The hyperfine ground state of a copper complex with 12 nuclei

A spin 1/2, S₁, has H = Σ A S₁·I (model values, MHz) with 1 × ⁶³Cu (I = 3/2, A = 20), 1 × ³⁵Cl (I = 3/2, A = 8), 8 × ¹H (I = 1/2, A = 6) and 2 × ¹H (I = 1/2, A = 2). Bound the lowest energy E₀.

Bounds are rounded outwards (lower ones down, upper ones up), term by term in the sums for δ. Errors come from the printed bounds.

E₀ is at least the sum of the minima of H's parts, and for spins a ≤ b a dot product lies between −a(b+1) and ab. Nucleus by nucleus, E₀ ≥ −20×(1/2)×(3/2 + 1) − 8×(1/2)×(3/2 + 1) − 8×6×(1/2)×(1/2 + 1) − 2×2×(1/2)×(1/2 + 1) = −74.

Call the groups' total spins S₂ to S₅. A star of bonds has no sign problem, so by Perron–Frobenius the ground state has each at its largest size, K = 3/2 for S₂, 3/2 for S₃, 8×1/2 = 4 for S₄ and 2×1/2 = 1 for S₅. Lieb–Mattis gives its total spin, S = |3/2 + 3/2 + 4 + 1 − 1/2| = 15/2. The collinear state gives E₀ ≤ −(1/2)×(20×3/2 + 8×3/2 + 6×4 + 2×1) = −34, and group by group E₀ ≥ −20×(1/2)×(3/2 + 1) − 8×(1/2)×(3/2 + 1) − 6×(1/2)×(4 + 1) − 2×(1/2)×(1 + 1) = −52.

Slice the couplings into nested layers, each with one coupling to a sum of spins S(…):
  12 S₁·S₂ ≥ −12×(1/2)×(3/2 + 1) = −15
  2 S₁·S(2,3) ≥ −2×(1/2)×(3 + 1) = −4
  4 S₁·S(2,3,4) ≥ −4×(1/2)×(7 + 1) = −16
  2 S₁·S(2,3,4,5) ≥ −2×(1/2)×(8 + 1) = −9
So E₀ ≥ −44.

For spin 1/2 and A > 0 the ground state has every group up and the central spin down, mixed with single flip-flops. Its energy is −ΣAK/2 − δ, where the secular equation reads δ = Σ A²K/(2ΣAK + 2δ − A). Here 2ΣAK = 136 and A²K = 20²×3/2 = 600, 8²×3/2 = 96, 6²×4 = 144, 2²×1 = 4. The right side falls with δ, so upper and lower bounds alternate, starting from half the largest A:
  δ ≤ 10 gives δ ≥ 600/136 + 96/148 + 144/150 + 4/154 ≥ 4.411 + 0.648 + 0.96 + 0.025 = 6.044
  δ ≥ 6.044 gives δ ≤ 600/128.088 + 96/140.088 + 144/142.088 + 4/146.088 ≤ 4.685 + 0.686 + 1.014 + 0.028 = 6.413
  δ ≤ 6.413 gives δ ≥ 600/128.826 + 96/140.826 + 144/142.826 + 4/146.826 ≥ 4.6574 + 0.6816 + 1.0082 + 0.0272 = 6.3744
  δ ≥ 6.3744 gives δ ≤ 600/128.7488 + 96/140.7488 + 144/142.7488 + 4/146.7488 ≤ 4.6603 + 0.6821 + 1.0088 + 0.0273 = 6.3785
So E₀ ≥ −(136/4 + 6.3785) = −40.3785, and E₀ ≤ −40.3744.

From above, couple spins of sizes a and b to c (a ⊗ b → c), step by step. In a coupled state Sᵢ acts as gᵢS(X) (projection theorem), with g = 1 at first. Joining X to Y adds the energy G times the product S(X)·S(Y), where G = Σ A gᵢgⱼ over the bonds between them:
  Align S(2,3,4) to 7: g = 3/14 for spin 3/2 and 4/7 for spin 4.
  S₁ with S(2,3,4), 1/2 ⊗ 7 → 13/2: product (48.75 − 0.75 − 56)/2 = −4, G = 20×(3/14) + 8×(3/14) + 6×(4/7) = 66/7, energy −264/7; g scales by (0.75 − 4)/48.75 = −1/15 and 16/15.
  S(1,2,3,4) with S₅, 13/2 ⊗ 1 → 15/2: product (63.75 − 48.75 − 2)/2 = 6.5, G = 2×(−1/15) = −2/15, energy −13/15.
So E₀ ≤ −264/7 − 13/15 = −4051/105, with S = 15/2.

Diagonalizing 5 states certifies −40.3780 ≤ E₀ ≤ −40.3779 MHz. Measured from the upper end, and relative to the 6.3779 that it gains below the collinear state, the errors are 527% for nuclei, 182% for groups, 57% for layers, <0.01% for δ's lower bound on E₀ and 28% for the coupled state. At total Sᶻ = 15/2, ⟨Sᶻ⟩ ≈ −0.412 for S₁, 1.434 for S₂, 1.491 for S₃, 3.987 for S₄ and 1.000 for S₅.